Quantum Max Cut on the Frucht graph

On 12 qubits, hᵢⱼ = (1 − SWAPᵢⱼ)/2 projects on a singlet. Bound the top eigenvalue λ of Σ hᵢⱼ over the 18 edges 1–2, 1–7, 1–8, 2–3, 2–8, 3–4, 3–9, 4–5, 4–10, 5–6, 5–10, 6–7, 6–11, 7–11, 8–12, 9–10, 9–12, 11–12.

Bounds are rounded outwards (lower ones down, upper ones up). Percentages come from the printed bounds, and the share of λ that the matching achieves is rounded down.

Any state's score bounds λ from below. A maximum cut, {1,3,6,10,12} | {2,4,5,7,8,9,11}, misses 2–8, 4–5, 7–11, and scores 15/2 as a product state. Singlets on the matching 1–2, 3–4, 5–6, 7–11, 8–12, 9–10 leave 1/4 on the other edges, and score 6 + 12/4 = 9.

From above, a star of d edges has Σh ≤ (d+1)/2, so the positive parts of 2⟨h⟩ − 1 form a fractional matching. Its dual, yᵢ + yⱼ ≥ 1 with y = 1/2 on every vertex, gives λ ≤ (18 + 6)/2 = 12.

Squares of Hermitian operators are nonnegative, and expand by h² = h and {hᵢⱼ, hᵢₖ} = (hᵢⱼ + hᵢₖ − hⱼₖ)/2.
  (5 − 3(h₂,₃ + h₃,₄) − h₃,₉)² = 25 − 15(h₂,₃ + h₃,₄) − 6h₃,₉ − 4.5h₂,₄ − 1.5(h₂,₉ + h₄,₉), weight 6
  (7 − 5h₅,₆ − 2h₆,₇ − 4h₆,₁₁)² = 49 − 30h₅,₆ − 15h₆,₇ − 26h₆,₁₁ − 5h₅,₇ − 10h₅,₁₁ − 4h₇,₁₁, weight 3
  (7 − 5h₁,₇ − 2h₆,₇ − 4h₇,₁₁)² = 49 − 30h₁,₇ − 15h₆,₇ − 26h₇,₁₁ − 5h₁,₆ − 10h₁,₁₁ − 4h₆,₁₁, weight 3
  (8 − 3(h₃,₉ + h₉,₁₂) − 6h₉,₁₀)² = 64 − 25.5(h₃,₉ + h₉,₁₂) − 42h₉,₁₀ − 9(h₃,₁₀ + h₁₀,₁₂) − 4.5h₃,₁₂, weight 2
  (5 − 3(h₈,₁₂ + h₁₁,₁₂) − h₉,₁₂)² = 25 − 15(h₈,₁₂ + h₁₁,₁₂) − 6h₉,₁₂ − 1.5(h₈,₉ + h₉,₁₁) − 4.5h₈,₁₁, weight 6
  (3 − 2(h₁,₂ + h₁,₈ + h₂,₈))² = 9 − 6(h₁,₂ + h₁,₈ + h₂,₈), weight 15
  (3 − 2(h₄,₅ + h₄,₁₀ + h₅,₁₀))² = 9 − 6(h₄,₅ + h₄,₁₀ + h₅,₁₀), weight 15
The weighted sum is ≥ 0, with constant 6×25 + 3×49 + 3×49 + 2×64 + 6×25 + 15×9 + 15×9 = 992. Dropping non-edges, each coefficient of −h should reach 90:
  1–2: 15×6 = 90
  1–7: 3×30 = 90
  1–8: 15×6 = 90
  2–3: 6×15 = 90
  2–8: 15×6 = 90
  3–4: 6×15 = 90
  3–9: 6×6 + 2×25.5 = 87, short by 3
  4–5: 15×6 = 90
  4–10: 15×6 = 90
  5–6: 3×30 = 90
  5–10: 15×6 = 90
  6–7: 2×3×15 = 90
  6–11: 3×26 + 3×4 = 90
  7–11: 3×4 + 3×26 = 90
  8–12: 6×15 = 90
  9–10: 2×42 = 84, short by 6
  9–12: 2×25.5 + 6×6 = 87, short by 3
  11–12: 6×15 = 90
Since h ≤ 1, λ ≤ (992 + 12)/90 < 11.1556.

Diagonalization certifies 10.1988 ≤ λ ≤ 10.1989. Measured from the lower end, the stars are 18% off and these squares 9.4%. At level k of a hierarchy, a semidefinite program finds the best sum of squares of degree-k polynomials in Paulis or swaps:
  Pauli level 1 (66 moments): λ ≤ 13.9644, 37% off
  swap level 1 (1551 moments, 1 s): λ ≤ 10.5554, 3.5% off
  Pauli level 2 (1551 moments, 2 s): λ ≤ 10.3026, 1.0% off

Uncertified ⟨h⟩ at swap level 1 (in brackets, the top eigenstate): 0.47 (0.45) on 1–2, 0.82 (0.89) on 1–7, 0.39 (0.21) on 1–8, 0.64 (0.48) on 2–3, 0.62 (0.74) on 2–8, 0.71 (0.78) on 3–4, 0.54 (0.57) on 3–9, 0.50 (0.39) on 4–5, 0.55 (0.56) on 4–10, 0.80 (0.85) on 5–6, 0.39 (0.38) on 5–10, 0.41 (0.34) on 6–7, 0.54 (0.51) on 6–11, 0.50 (0.45) on 7–11, 0.66 (0.64) on 8–12, 0.79 (0.80) on 9–10, 0.53 (0.43) on 9–12, 0.69 (0.72) on 11–12. The relaxation puts 4.008 on the 10 pairs within {3,4,5,9,10}, where a total spin ≥ 1/2 allows (5 − 1)(5 + 3)/8 = 4. That constraint alone gains almost nothing.

By the printed squares alone, the matching achieves 9/11.1556 ≥ 80.6% of λ.